The low levels of an electron and 4 charges in a centred triangle

Centre 1 (charge 10) is at (0,0,0); centres 2–4 (charge −1) are at height z = 0, 2 from the z axis, at azimuths 0°, 120° and 240°. They are held fixed. An electron in ℝ³, at distances r₁, …, r₄ from them, has H = −½Δ − 10/r₁ + 1/r₂ + 1/r₃ + 1/r₄ in atomic units. Which levels lie below −3.125, and in what order?

Bounds are rounded outwards (lower ones down, upper ones up). Gaps come from the printed bounds.

The point group D₃h makes the sites within {2–4} equivalent. Its 6 symmetry sectors are named here by a function that belongs to each, about the centroid, (s) being the invariant one and φ the azimuth; (x,y) and (xz) are 2-fold. The second level of (s) is called 2(s). One s orbital on each of the 4 sites spans 2×(s) and (x,y), and the 12 p orbitals span (s), 3×(x,y), 2×(z), (xz) and (sin 3φ).

Charge 10 alone has shells at −50, −25/2 and −50/9, and the others add 1.50 at its site. First-order perturbation theory within each shell is uncertified, and its states, described in brackets, needn't resemble the true ones. Matched to each sector's levels by rank, it puts 1(s) (1s) near −48.50, 1(z) (2p) near −11.02, 2(s) (2s) near −11.00, 1(x,y) (2p) near −10.99, 3(s) (mostly 3d) near −4.198, 2(z) (3p) near −4.190, 1(xz) (3d) near −4.106, 2(x,y) (mostly 3p) near −4.081, 4(s) (mostly 3s) near −3.972 and 3(x,y) (mostly 3d) near −3.910.

By Birman–Schwinger, the levels below −(2.5)²/2 are as many as the eigenvalues above 2.5 of Σ ZᵢPᵢₙ/n, where Zᵢ is site i's charge and Pᵢₙ projects on its shell n of Sturmians (hydrogen orbitals with exponent 2.5) in the inner product of −½Δ + 3.125. Past shell N, 0 ≤ 1/n ≤ 1/(N+1). The count is largest with 1/(N+1) for the charge 10 and 0 for the negative ones, and smallest the other way round. The larger count is finite once 10/(N+1) < 2.5, from N = 4 on. Interval arithmetic gives these numbers of levels in each sector, and of states in all:
N | (s) | (x,y) | (z) | (xz) | others | states | time
2 | ≥2 | ≥1 | ≥1 | ≥0 | ≥0 | ≥5 | 20 ms
3 | ≥3 | ≥2 | ≥2 | ≥1 | ≥0 | ≥11 | 20 ms
4 | 4 | 3 | 2 | 1 | 0 | 14 | 50 ms
So exactly 14 states, not counting spin, lie below −3.125.

Moving the exponent from 2.5 until a count changes encloses each level E.
level | N=4 (0.2 s) | N=8 (0.6 s) | N=13 (6.6 s) | functions | last gap/(−E)
1(s) | [−50.1, −44.1] | [−50.0, −46.7] | [−49.5, −47.7] | 354 | 4%
2(s) | [−12.4, −9.5] | [−11.27, −10.39] | [−11.23, −10.69] | 354 | 5%
3(s) | [−5.43, −3.64] | [−4.52, −4.05] | [−4.28, −4.13] | 354 | 4%
4(s) | [−4.80, −3.28] | [−4.24, −3.72] | [−4.08, −3.86] | 354 | 6%
1(x,y) | [−12.5, −9.6] | [−11.8, −10.6] | [−11.24, −10.89] | 605 | 3%
2(x,y) | [−5.12, −3.47] | [−4.44, −3.93] | [−4.25, −4.03] | 605 | 5%
3(x,y) | [−4.86, −3.22] | [−4.29, −3.70] | [−4.06, −3.86] | 605 | 5%
1(z) | [−12.5, −9.6] | [−11.9, −10.6] | [−11.27, −10.92] | 286 | 3%
2(z) | [−5.08, −3.51] | [−4.49, −3.94] | [−4.38, −4.10] | 286 | 7%
1(xz) | [−5.28, −3.57] | [−4.49, −4.01] | [−4.185, −4.090] | 484 | 2%
Of 35 pairs of levels in different sectors, these columns order 19, 19 and 24. N = 13 proves 1(s) < (1(z), 1(x,y), 2(s), not fully ordered) < (2(z), 3(s), 2(x,y), 1(xz), 4(s), 3(x,y), not fully ordered).

The counts are also what Lehmann's method needs. If (H−λ)(H+3.125) is negative on the span of m independent trial functions of a sector, the top m of its counted levels lie above λ. With Ritz's upper bounds, even-tempered s, p, d and f Gaussians of that symmetry give
1(s) in [−48.5021, −48.4999], 2(s) in [−11.0028, −11.0000], 3(s) in [−4.2126, −4.2041] and 4(s) in [−4.007, −3.996] (122 functions, 4.2 s);
1(x,y) in [−10.9900, −10.9887], 2(x,y) in [−4.0955, −4.0863] and 3(x,y) in [−3.9422, −3.9322] (135 functions, 12 s);
1(z) in [−11.0237, −11.0223] and 2(z) in [−4.208, −4.196] (51 functions, 2.0 s);
1(xz) in [−4.1189, −4.1091] (58 functions, 4.7 s).
Taking the better of each pair of bounds, 1(s) < 1(z) < 2(s) < 1(x,y) < (3(s), 2(z), overlapping) < 1(xz) < 2(x,y) < 4(s) < 3(x,y).

The first excitation, to 1(z), costs between 37.4 and 37.5. Among the pairs of levels in different sectors that the first-order estimate orders, these bounds confirm 34 and reverse none.

With all lengths times 1.5, N = 13 gives 1(s) in [−50.0, −47.8], 1(z) in [−11.97, −11.30], 2(s) in [−11.67, −11.11], 1(x,y) in [−11.96, −11.29], 3(s) in [−4.77, −4.53], 2(z) in [−4.79, −4.43], 1(xz) in [−4.75, −4.51], 2(x,y) in [−4.75, −4.48], 4(s) in [−4.64, −4.34] and 3(x,y) in [−4.72, −4.37]. These enclosures don't show that any pair changes order.